Delsarte–Yudin bounds for 72 particles on the sphere S²³ with the Riesz repulsion 1/r²

N = 72 classical particles lie on the unit sphere in ℝ²⁴, and r is the chord between two. The energy E sums 1/r² over all 2556 pairs, and E₀ is its minimum.

Bounds are rounded outwards (lower ones down, upper ones up) after allowing for numerical error, which can move even a round value. Gaps come from the printed bounds.

With t = x·y = 1 − r²/2, a pair has f(t) = 1/(2 − 2t). The zonal polynomials of S²³ are P₁ = t, P₂ = (24t² − 1)/23, P₃ = (26t³ − 3t)/23, P₄ = (728t⁴ − 156t² + 3)/575, … By the addition theorem, each structure factor S_k = 1 + (1/36) Σ_pairs P_k(t) is a sum of squares. For h = Σ c_k P_k,
E = 2592 c₀ − 36 h(1) + Σ_pairs (f − h) + 36 Σ_(k≥1) c_k S_k,
so E₀ ≥ 2592 c₀ − 36 h(1) if h ≤ f and c₁, c₂, … ≥ 0.

Where should h touch f? The uniform moments are ⟨t^j⟩ = 0, 1/24, 0, 1/208, … If S₁ to S_m vanished, a particle's 71 partners would have Σ t^j = 72⟨t^j⟩ − 1 = −1, 2, −1, −17/26, … up to j = m. Rule m, the Gauss or Radau quadrature for these sums, puts w partners at each root t of a polynomial. As f's derivatives are nonnegative, its Hermite interpolant there is an h ≤ f. Each has c_k ≥ 0, and proves E₀ ≥ 36 Σ w f. The last column is the rule's own 1 + Σ w P_(m+1)(t), which no real configuration can make negative. All entries are calculated from the unrounded t and w.
m | polynomial | t (w) | f(t) | lower bound | S_(m+1)
1 | 71t + 1 | −0.014 (71) | 0.4931 | 1260.2 | −2.1
2 | (t + 1)(70t − 1) | −1 (1.99), 0.014 (69.01) | 0.2500, 0.5072 | 1278.13 | −1.1
3 | 47t² + 23t − 1 | −0.530 (6.76), 0.040 (64.24) | 0.3269, 0.5209 | 1284.26 | 1.5
At m = 4, the rule has a root outside (−1, 1). Rule 3 has S₅ = 1.0, S₆ = 0.92, S₇ = 1.0, S₈ = 1.0, S₉ = 1.0, and nothing negative up to k = 16, so by duality those degrees add nothing.

For an explicit h of degree 3, round the nodes to −0.5, −0.5, 0, 0 (doubled where h is tangent). Calculated unrounded and shown to 7 decimals, f's divided differences are
order 0: 0.3333333, 0.3333333, 0.5, 0.5
order 1: 0.2222222, 0.3333333, 0.5
order 2: 0.2222222, 0.3333333
order 3: 0.2222222
h = 0.3333333 + 0.2222222(t + 0.5) + 0.2222222(t + 0.5)² + 0.2222222(t + 0.5)²t
= 0.5 + 0.5t + 0.4444444t² + 0.2222222t³
= 0.5185185 + 0.525641 P₁ + 0.4259259 P₂ + 0.1965812 P₃.
Here f − h = (t + 0.5)²t² f⁽⁴⁾(ξ)/24 ≥ 0, h(1) = 1.666667 and E₀ ≥ 1283.9.

The best of 1000 numerical descents has, numerically, 2 kinds of site (40 + 32). Its pairs lie at t = −0.789 (×40), −3/5 (×80), −0.441 (×20), −0.070 (×320), 0 (×1536), 0.070 (×320), 1/5 (×160), 0.230 (×40), 0.279 (×40), where f = 0.2795, 0.3125, 0.3469, 0.4674, 0.5000, 0.5375, 0.6250, 0.6495, 0.6939 (at the unrounded t). Its verified energy gives 1284.26 ≤ E₀ ≤ 1286.43. Random positions average 1338.86, so the correlation energy (the amount that the upper bound saves) is 52.43. Relative to the correlation energy, the gap is 50% at degree 1, 16% at 2 and 4.1% at 3.

Of the remaining gap of 2.17, Σ (f − h) supplies 92.5% (all shares are uncertified, and from unrounded values). Here the trial's pairs are assigned to the relaxed optimum's nearest shell in t:
r | partners, relaxed | partners, trial | share of gap
1.386 | 64.2 | 67.11 | 80.0%
1.749 | 6.76 | 3.89 | 12.5%
The S_k supply 7.5%. Forbidding P_k at degree 3 adds the last column to the relative gap. A 0 means zero within the solvers' tolerance.
k | c_k | relaxed S_k | trial S_k | share of gap | loss
1 | 0.531 | 0 | 0 | 0% | 689%
2 | 0.440 | 0 | 0.010 | 7.5% | 46%
3 | 0.205 | 0 | 0 | 0% | 12%

No slack term can exceed the gap, so a ground state has every r ≥ 0.52 (by interval bounds on the last f − h; the trial's least is 1.200) and S₁ ≤ 2.17/(36c₁) ≤ 0.12, or |Σx| ≤ 3.0.